A lower bound worked in full for oxygen difluoride (OF₂), (4e, 4o)

The model geometry is C2v, with these bond lengths in Å: each O–F 1.38. Angle: F1–O–F2 104°. H is the Coulomb Hamiltonian of 4 electrons in the 4 natural orbitals of a ¹A₁ CASSCF/cc-pVDZ solution, with 11 inner orbitals (5 a₁, 1 a₂, 2 b₁, 3 b₂) kept full.

Orbitals (C2v labels; main atomic weights):
1 (b₂): σ(O–F); F 2p 61%, O 2p 38%
2 (a₁): σ(O–F); F 2p 50%, O 2p 49%
3 (a₁): σ*(O–F); F 2p 44%, O 2p 41%
4 (b₂): σ*(O–F); O 2p 55%, F 2p 38%

With E_pq = Σ_σ a†_pσ a_qσ, and leaving out the constant energy of the nuclei and inner orbitals, H = Σ h_pq E_pq + ½ Σ (pq|rs)(E_pq E_rs − δ_qr E_ps). The integrals below, rounded to whole millihartrees (mEh), define this finite model, whose lower bounds say nothing about the continuum. Those not related to them by permutation symmetry are zero.
h₁₁ = −2330, h₂₂ = −2304, h₃₃ = −1874, h₄₄ = −1814, h₁₄ = 181, h₂₃ = −201
(11|11) = 564, (22|22) = 570, (33|33) = 693, (44|44) = 692, (11|22) = 545, (11|33) = 589, (11|44) = 600, (22|33) = 614, (22|44) = 587, (33|44) = 645
(12|12) = 133, (13|13) = 111, (14|14) = 181, (23|23) = 182, (24|24) = 85, (34|34) = 134
(11|14) = −30, (11|23) = 19, (12|13) = −95, (12|24) = 80, (12|34) = −128, (13|24) = −95, (13|34) = 92, (14|22) = −42, (14|23) = −157, (14|33) = −44, (14|44) = −102, (22|23) = 71, (23|33) = 83, (23|44) = 77, (24|34) = −78

Enclose its lowest singlet energy E by a trial state and a certificate short enough to check.

Energy bounds are rounded outwards (lower ones down, upper ones up), and floors on eigenvalues and the certificate's constant are rounded down. Gaps come from the printed energies.

The determinant Φ with occupations |2200⟩ has E₀ = 2h₁₁ + 2h₂₂ + (11|11) + (22|22) + 4(11|22) − 2(12|12) = −6220. These orthogonal functions have its spin:
E₃₂E₄₁Φ, with squared norm 4 and coupling to Φ −2(13|24) + 4(14|23) = −438
E₃₂²Φ/2, with coupling to Φ (23|23) = 182, lies −2h₂₂ + 2h₃₃ − (22|22) + (33|33) − 4(11|22) + 4(11|33) + 2(12|12) − 2(13|13) = 1203 above it
E₄₁²Φ/2, with coupling to Φ (14|14) = 181
E₃₁²Φ/2, with coupling to Φ (13|13) = 111
E₄₂²Φ/2, with coupling to Φ (24|24) = 85
On Φ and these, H − E₀ has the lower triangle [0; −438, 6438; 182, −372, 1203; 181, −372, 0, 1424; 111, 446, 133, 134, 1219; 85, 446, 134, 133, 0, 1226]. The coefficients 1, 0.06, −0.11, −0.09, −0.09, −0.07 give E ≤ −6220 − 83.0028/1.0476 ≤ −6299.23. Full CI, which is numerically exact, gives E ≤ −6334.223, so the correlation energy E₀ − E is 114.223 mEh.

On 4 electrons, H is a sum over pairs of K = (h + h′)/3 + v, where h and h′ act on the pair's two electrons and v is their repulsion. A singlet has on average 3 singlet and 3 triplet pairs. Each costs at least K's lowest eigenvalue for its spin (the D condition). The normalized pair 11 has 2×(−2330)/3 + 564 = −989.3, and 12 has (−2330 − 2304)/3 + 545 ± 133. Here are K's blocks, as rounded lower triangles, each with a floor on its eigenvalues that was proved by exact elimination.
Singlet 11, 14, 22, 23, 33, 44: [−989.3; 42.9, −600.3; 133.0, 113.1, −966.0; −134.4, −223.0, 5.7, −596.7; 111.0, 130.1, 182.0, 22.6, −556.3; 181.0, −58.9, 85.0, −110.3, 134.0, −517.3] ≥ −1150.0
Singlet 12, 13, 24, 34: [−866.7; −143.0, −701.3; 98.3, −285.0, −700.7; −252.0, 108.3, −68.0, −450.3] ≥ −1016.3
Triplet 12, 13, 24, 34: [−1132.7; 47.0, −923.3; 61.7, 29.0, −870.7; 62.0, 75.7, 88.0, −718.3] ≥ −1155.8
Triplet 14, 23: [−962.3; −33.0, −960.7] ≥ −994.6
So E ≥ −3×1150.0 − 3×1155.8 = −6917.4, a gap of 511% of the correlation energy.

Holes give the Q condition. The full shell has the Fock elements F₁₁ = −2330 + 564 + 2×545 − 133 + 2×589 − 111 + 2×600 − 181 = 1277, F₂₂ = −2304 + 570 + 2×545 − 133 + 2×614 − 182 + 2×587 − 85 = 1358, F₃₃ = −1874 + 693 + 2×589 − 111 + 2×614 − 182 + 2×645 − 134 = 2088, F₄₄ = −1814 + 692 + 2×600 − 181 + 2×587 − 85 + 2×645 − 134 = 2142, F₁₄ = −295 and F₂₃ = 318, and the energy tr(h + F) = −1457. Its 4 holes have −F for h and the same repulsion, and form 3 singlet and 3 triplet pairs.
Singlet 11, 14, 22, 23, 33, 44: [−287.3; 96.6, −358.7; 133.0, 113.1, −335.3; −134.4, −223.0, −49.5, −352.7; 111.0, 130.1, 182.0, −32.5, −699.0; 181.0, −5.2, 85.0, −110.3, 134.0, −736.0] ≥ −899.7
Singlet 12, 13, 24, 34: [−200.3; −182.0, −421.7; 136.3, −285.0, −494.7; −252.0, 146.3, −107.0, −631.0] ≥ −762.2
Triplet 12, 13, 24, 34: [−466.3; 8.0, −643.7; 23.7, 29.0, −664.7; 62.0, 37.7, 49.0, −899.0] ≥ −919.4
Triplet 14, 23: [−720.7; −33.0, −716.7] ≥ −751.8
So E ≥ −1457 − 3×899.7 − 3×919.4 = −6914.3, a gap of 508%.

Subtracting squares first does better. Let γ_pq = ⟨E_pq⟩ and Γ_pq,rs = Σ_στ ⟨a†_pσ a†_qτ a_sτ a_rσ⟩ = Γ_qp,sr = Γ_rs,pq in a real state, so that ⟨H⟩ = Σ h_pq γ_pq + ½ Σ (pr|qs) Γ_pq,rs. ‖B‖² is ⟨B†B⟩ summed over any spin components, P†_pq = a†_p↑a†_q↓ + a†_q↑a†_p↓ (one term if p = q), and σ_pq = a†_p σ a_q with Pauli's matrices.
s₁ = ‖P†₁₂ − 0.57P†₁₃ + 0.5P†₂₄ − 0.22P†₃₄‖² = 3.2466 − 1.3249γ₁₁ − 1.25γ₂₂ − 0.3733γ₃₃ − 0.2984γ₄₄ − 1.2508γ₁₄ + 1.36γ₂₃ + Γ₁₂,₁₂ + Γ₁₂,₂₁ + 0.3249Γ₁₃,₁₃ + 0.3249Γ₁₃,₃₁ + 0.25Γ₂₄,₂₄ + 0.25Γ₂₄,₄₂ + 0.0484Γ₃₄,₃₄ + 0.0484Γ₃₄,₄₃ − 1.14Γ₁₂,₁₃ + Γ₁₂,₂₄ − 1.14Γ₁₂,₃₁ − 0.44Γ₁₂,₃₄ + Γ₁₂,₄₂ − 0.44Γ₁₂,₄₃ − 0.57Γ₁₃,₂₄ + 0.2508Γ₁₃,₃₄ − 0.57Γ₁₃,₄₂ + 0.2508Γ₁₃,₄₃ − 0.22Γ₂₄,₃₄ − 0.22Γ₂₄,₄₃
s₂ = ‖P†₁₁ + 0.79P†₂₂ + 0.22P†₄₄ + 0.2P†₃₃‖² = 1.7125 − γ₁₁ − 0.6241γ₂₂ − 0.04γ₃₃ − 0.0484γ₄₄ + 0.5Γ₁₁,₁₁ + 0.31205Γ₂₂,₂₂ + 0.02Γ₃₃,₃₃ + 0.0242Γ₄₄,₄₄ + 0.79Γ₁₁,₂₂ + 0.2Γ₁₁,₃₃ + 0.22Γ₁₁,₄₄ + 0.158Γ₂₂,₃₃ + 0.1738Γ₂₂,₄₄ + 0.044Γ₃₃,₄₄
s₃ = ‖P†₂₂ + 0.97P†₁₄ − 0.46P†₂₃ + 0.18P†₃₃‖² = 3.3374 − 0.9409γ₁₁ − 1.2116γ₂₂ − 0.244γ₃₃ − 0.9409γ₄₄ + 1.0856γ₂₃ + 0.9409Γ₁₄,₁₄ + 0.9409Γ₁₄,₄₁ + 0.5Γ₂₂,₂₂ + 0.2116Γ₂₃,₂₃ + 0.2116Γ₂₃,₃₂ + 0.0162Γ₃₃,₃₃ + 1.94Γ₁₄,₂₂ − 0.8924Γ₁₄,₂₃ − 0.8924Γ₁₄,₃₂ + 0.3492Γ₁₄,₃₃ − 0.92Γ₂₂,₂₃ + 0.18Γ₂₂,₃₃ − 0.1656Γ₂₃,₃₃
s₄ = ‖E₂₃ − 0.82E₁₄ + 0.27E₃₂ − 0.26E₄₁‖² = 0.0676γ₁₁ + 0.0729γ₂₂ + γ₃₃ + 0.6724γ₄₄ + 0.74Γ₁₄,₄₁ + 1.0729Γ₂₃,₃₂ + 0.4264Γ₁₁,₄₄ − 0.9628Γ₁₂,₄₃ − 1.7804Γ₁₃,₄₂ + 0.54Γ₂₂,₃₃
s₅ = ‖P†₁₁ + 0.95P†₁₄ − 0.89P†₂₃ + 0.14P†₄₄‖² = 4.4088 − 1.9025γ₁₁ − 0.7921γ₂₂ − 0.7921γ₃₃ − 0.9221γ₄₄ − 2.166γ₁₄ + 0.5Γ₁₁,₁₁ + 0.9025Γ₁₄,₁₄ + 0.9025Γ₁₄,₄₁ + 0.7921Γ₂₃,₂₃ + 0.7921Γ₂₃,₃₂ + 0.0098Γ₄₄,₄₄ + 1.9Γ₁₁,₁₄ − 1.78Γ₁₁,₂₃ + 0.14Γ₁₁,₄₄ − 1.691Γ₁₄,₂₃ − 1.691Γ₁₄,₃₂ + 0.266Γ₁₄,₄₄ − 0.2492Γ₂₃,₄₄
s₆ = ‖E₂₄ − 0.84E₁₃ − 0.51E₃₄ − 0.15E₃₁‖² = 0.0225γ₁₁ + 0.7056γ₃₃ + 1.2601γ₄₄ + 0.153γ₁₄ + 0.7281Γ₁₃,₃₁ + Γ₂₄,₄₂ + 0.2601Γ₃₄,₄₃ + 0.252Γ₁₁,₃₃ − 0.3Γ₁₂,₃₄ + 0.153Γ₁₃,₃₄ − 1.68Γ₁₄,₃₂ + 0.8568Γ₁₄,₃₃ − 1.02Γ₂₄,₄₃
s₇ = ‖σ₃₄ − 0.85σ₂₁ + 0.78σ₄₃ − 0.64σ₁₂‖² = 2.1675γ₁₁ + 1.2288γ₂₂ + 1.8252γ₃₃ + 3γ₄₄ − 2.2642Γ₁₂,₁₂ − 1.1321Γ₁₂,₂₁ − 3.2168Γ₃₄,₃₄ − 1.6084Γ₃₄,₄₃ − 3.264Γ₁₁,₂₂ + 2.6984Γ₁₃,₂₄ + 5.3968Γ₁₃,₄₂ + 2.606Γ₁₄,₂₃ + 5.212Γ₁₄,₃₂ − 4.68Γ₃₃,₄₄
s₈ = ‖P†₁₃ + 0.82P†₁₂ − 0.58P†₂₄ − 0.17P†₃₄‖² = 4.0754 − 1.6724γ₁₁ − 1.0088γ₂₂ − 1.0289γ₃₃ − 0.3653γ₄₄ + 1.2912γ₁₄ − 1.8372γ₂₃ + 0.6724Γ₁₂,₁₂ + 0.6724Γ₁₂,₂₁ + Γ₁₃,₁₃ + Γ₁₃,₃₁ + 0.3364Γ₂₄,₂₄ + 0.3364Γ₂₄,₄₂ + 0.0289Γ₃₄,₃₄ + 0.0289Γ₃₄,₄₃ + 1.64Γ₁₂,₁₃ − 0.9512Γ₁₂,₂₄ + 1.64Γ₁₂,₃₁ − 0.2788Γ₁₂,₃₄ − 0.9512Γ₁₂,₄₂ − 0.2788Γ₁₂,₄₃ − 1.16Γ₁₃,₂₄ − 0.34Γ₁₃,₃₄ − 1.16Γ₁₃,₄₂ − 0.34Γ₁₃,₄₃ + 0.1972Γ₂₄,₃₄ + 0.1972Γ₂₄,₄₃
s₉ = ‖E₁₃ + 0.78E₂₄ − 0.12E₃₄ + 0.01E₃₁‖² = 0.0001γ₁₁ + γ₃₃ + 0.6228γ₄₄ − 0.0024γ₁₄ + 1.0001Γ₁₃,₃₁ + 0.6084Γ₂₄,₄₂ + 0.0144Γ₃₄,₄₃ + 0.02Γ₁₁,₃₃ + 0.0156Γ₁₂,₃₄ − 0.0024Γ₁₃,₃₄ + 1.56Γ₁₄,₃₂ − 0.24Γ₁₄,₃₃ − 0.1872Γ₂₄,₄₃

In ⟨H⟩ − 182.2s₁ − 207.2s₂ − 74s₃ − 154.9s₄ − 92s₅ − 89s₆ − 13s₇ − 28.7s₈ − 19s₉, these coefficients change:
constant: −3.2466×182.2 − 1.7125×207.2 − 3.3374×74 − 4.4088×92 − 4.0754×28.7 ≥ −1715.91
γ₁₁: −2330 + 1.3249×182.2 + 207.2 + 0.9409×74 − 0.0676×154.9 + 1.9025×92 − 0.0225×89 − 2.1675×13 + 1.6724×28.7 − 0.0001×19 ≈ −1629.4
γ₂₂: −2304 + 1.25×182.2 + 0.6241×207.2 + 1.2116×74 − 0.0729×154.9 + 0.7921×92 − 1.2288×13 + 1.0088×28.7 ≈ −1782.72
γ₃₃: −1874 + 0.3733×182.2 + 0.04×207.2 + 0.244×74 − 154.9 + 0.7921×92 − 0.7056×89 − 1.8252×13 + 1.0289×28.7 − 19 ≈ −1937.66
γ₄₄: −1814 + 0.2984×182.2 + 0.0484×207.2 + 0.9409×74 − 0.6724×154.9 + 0.9221×92 − 1.2601×89 − 3×13 + 0.3653×28.7 − 0.6228×19 ≈ −1851.8
γ₁₄: 362 + 1.2508×182.2 + 2.166×92 − 0.153×89 − 1.2912×28.7 + 0.0024×19 ≈ 738.54
γ₂₃: −402 − 1.36×182.2 − 1.0856×74 + 1.8372×28.7 ≈ −677.4
Γ₁₁,₁₁: 282 − 0.5×207.2 − 0.5×92 = 132.4
Γ₁₂,₁₂: 545 − 182.2 + 2.2642×13 − 0.6724×28.7 ≈ 372.94
Γ₁₂,₂₁: 133 − 182.2 + 1.1321×13 − 0.6724×28.7 ≈ −53.78
Γ₁₃,₁₃: 589 − 0.3249×182.2 − 28.7 ≈ 501.1
Γ₁₃,₃₁: 111 − 0.3249×182.2 − 0.7281×89 − 28.7 − 1.0001×19 ≈ −60.7
Γ₁₄,₁₄: 600 − 0.9409×74 − 0.9025×92 ≈ 447.34
Γ₁₄,₄₁: 181 − 0.9409×74 − 0.74×154.9 − 0.9025×92 ≈ −86.28
Γ₂₂,₂₂: 285 − 0.31205×207.2 − 0.5×74 ≈ 183.34
Γ₂₃,₂₃: 614 − 0.2116×74 − 0.7921×92 ≈ 525.47
Γ₂₃,₃₂: 182 − 0.2116×74 − 1.0729×154.9 − 0.7921×92 ≈ −72.72
Γ₂₄,₂₄: 587 − 0.25×182.2 − 0.3364×28.7 ≈ 531.8
Γ₂₄,₄₂: 85 − 0.25×182.2 − 89 − 0.3364×28.7 − 0.6084×19 ≈ −70.76
Γ₃₃,₃₃: 346.5 − 0.02×207.2 − 0.0162×74 ≈ 341.16
Γ₃₄,₃₄: 645 − 0.0484×182.2 + 3.2168×13 − 0.0289×28.7 ≈ 677.17
Γ₃₄,₄₃: 134 − 0.0484×182.2 − 0.2601×89 + 1.6084×13 − 0.0289×28.7 − 0.0144×19 ≈ 121.84
Γ₄₄,₄₄: 346 − 0.0242×207.2 − 0.0098×92 ≈ 340.08
Γ₁₁,₁₄: −60 − 1.9×92 = −234.8
Γ₁₁,₂₂: 133 − 0.79×207.2 + 3.264×13 ≈ 11.74
Γ₁₁,₂₃: −190 + 1.78×92 = −26.24
Γ₁₁,₃₃: 111 − 0.2×207.2 − 0.252×89 − 0.02×19 ≈ 46.75
Γ₁₁,₄₄: 181 − 0.22×207.2 − 0.4264×154.9 − 0.14×92 ≈ 56.49
Γ₁₂,₁₃: 38 + 1.14×182.2 − 1.64×28.7 = 198.64
Γ₁₂,₂₄: 160 − 182.2 + 0.9512×28.7 ≈ 5.1
Γ₁₂,₃₁: −190 + 1.14×182.2 − 1.64×28.7 = −29.36
Γ₁₂,₃₄: −190 + 0.44×182.2 + 0.3×89 + 0.2788×28.7 − 0.0156×19 ≈ −75.43
Γ₁₂,₄₂: −84 − 182.2 + 0.9512×28.7 ≈ −238.9
Γ₁₂,₄₃: −314 + 0.44×182.2 + 0.9628×154.9 + 0.2788×28.7 ≈ −76.69
Γ₁₃,₂₄: −256 + 0.57×182.2 − 2.6984×13 + 1.16×28.7 ≈ −153.93
Γ₁₃,₃₄: 184 − 0.2508×182.2 − 0.153×89 + 0.34×28.7 + 0.0024×19 ≈ 134.49
Γ₁₃,₄₂: −314 + 0.57×182.2 + 1.7804×154.9 − 5.3968×13 + 1.16×28.7 ≈ 28.77
Γ₁₃,₄₃: −88 − 0.2508×182.2 + 0.34×28.7 ≈ −123.94
Γ₁₄,₂₂: 160 − 1.94×74 = 16.44
Γ₁₄,₂₃: −256 + 0.8924×74 + 1.691×92 − 2.606×13 ≈ −68.27
Γ₁₄,₃₂: −190 + 0.8924×74 + 1.691×92 + 1.68×89 − 5.212×13 − 1.56×19 ≈ 83.73
Γ₁₄,₃₃: 184 − 0.3492×74 − 0.8568×89 + 0.24×19 ≈ 86.46
Γ₁₄,₄₄: −204 − 0.266×92 ≈ −228.47
Γ₂₂,₂₃: 142 + 0.92×74 = 210.08
Γ₂₂,₃₃: 182 − 0.158×207.2 − 0.18×74 − 0.54×154.9 ≈ 52.3
Γ₂₂,₄₄: 85 − 0.1738×207.2 ≈ 48.99
Γ₂₃,₃₃: 166 + 0.1656×74 ≈ 178.25
Γ₂₃,₄₄: −156 + 0.2492×92 ≈ −133.07
Γ₂₄,₃₄: 154 + 0.22×182.2 − 0.1972×28.7 ≈ 188.42
Γ₂₄,₄₃: −156 + 0.22×182.2 + 1.02×89 − 0.1972×28.7 + 0.1872×19 ≈ −27.24
Γ₃₃,₄₄: 134 − 0.044×207.2 + 4.68×13 ≈ 185.72
Sharing each, unrounded, among its equal moments gives new integrals, and a new K.
Singlet 11, 14, 22, 23, 33, 44: [−821.47; 8.05, −799.34; 11.74, 11.62, −821.79; −18.55, 7.73, −11.12, −787.38; 46.75, 61.14, 52.30, −33.62, −609.46; 56.49, 12.52, 48.99, −94.10, 185.72, −554.36] ≥ −834.44
Singlet 12, 13, 24, 34: [−818.22; −28.26, −748.62; 6.19, −62.58, −750.47; −76.06, 128.37, −32.31, −464.14] ≥ −834.39
Triplet 12, 13, 24, 34: [−710.66; 1.10, −627.22; −1.09, −91.35, −608.95; 0.63, 6.12, −5.07, −707.82] ≥ −710.85
Triplet 14, 23: [−626.77; −76.00, −641.94] ≥ −710.74
So E ≥ −1715.91 − 3×834.44 − 3×710.85 = −6351.78, a gap of 15%, and with the short trial state −6351.78 ≤ E ≤ −6299.23.

What each square buys, with the weights optimized afresh each time:
square | E ≥ with those up to it | E ≥ with all but it
s₁ | −6673 | −6684
s₂ | −6549 | −6573
s₃ | −6508.3 | −6421.3
s₄ | −6457.0 | −6462.8
s₅ | −6378.9 | −6449.6
s₆ | −6371.2 | −6370.8
s₇ | −6370.2 | −6371.0
s₈ | −6352.9 | −6370.2
s₉ | −6350.4 | −6352.9

A semidefinite program over all squares of aa, a†a† and a†a (DQG) certifies −6336.86 (a gap of 2.3%, in 0.02 s). Adding T1 and T2′, the sums of two squares of cubic operators whose three-electron terms cancel, gives −6334.321 (a gap of 0.086%, in 0.04 s).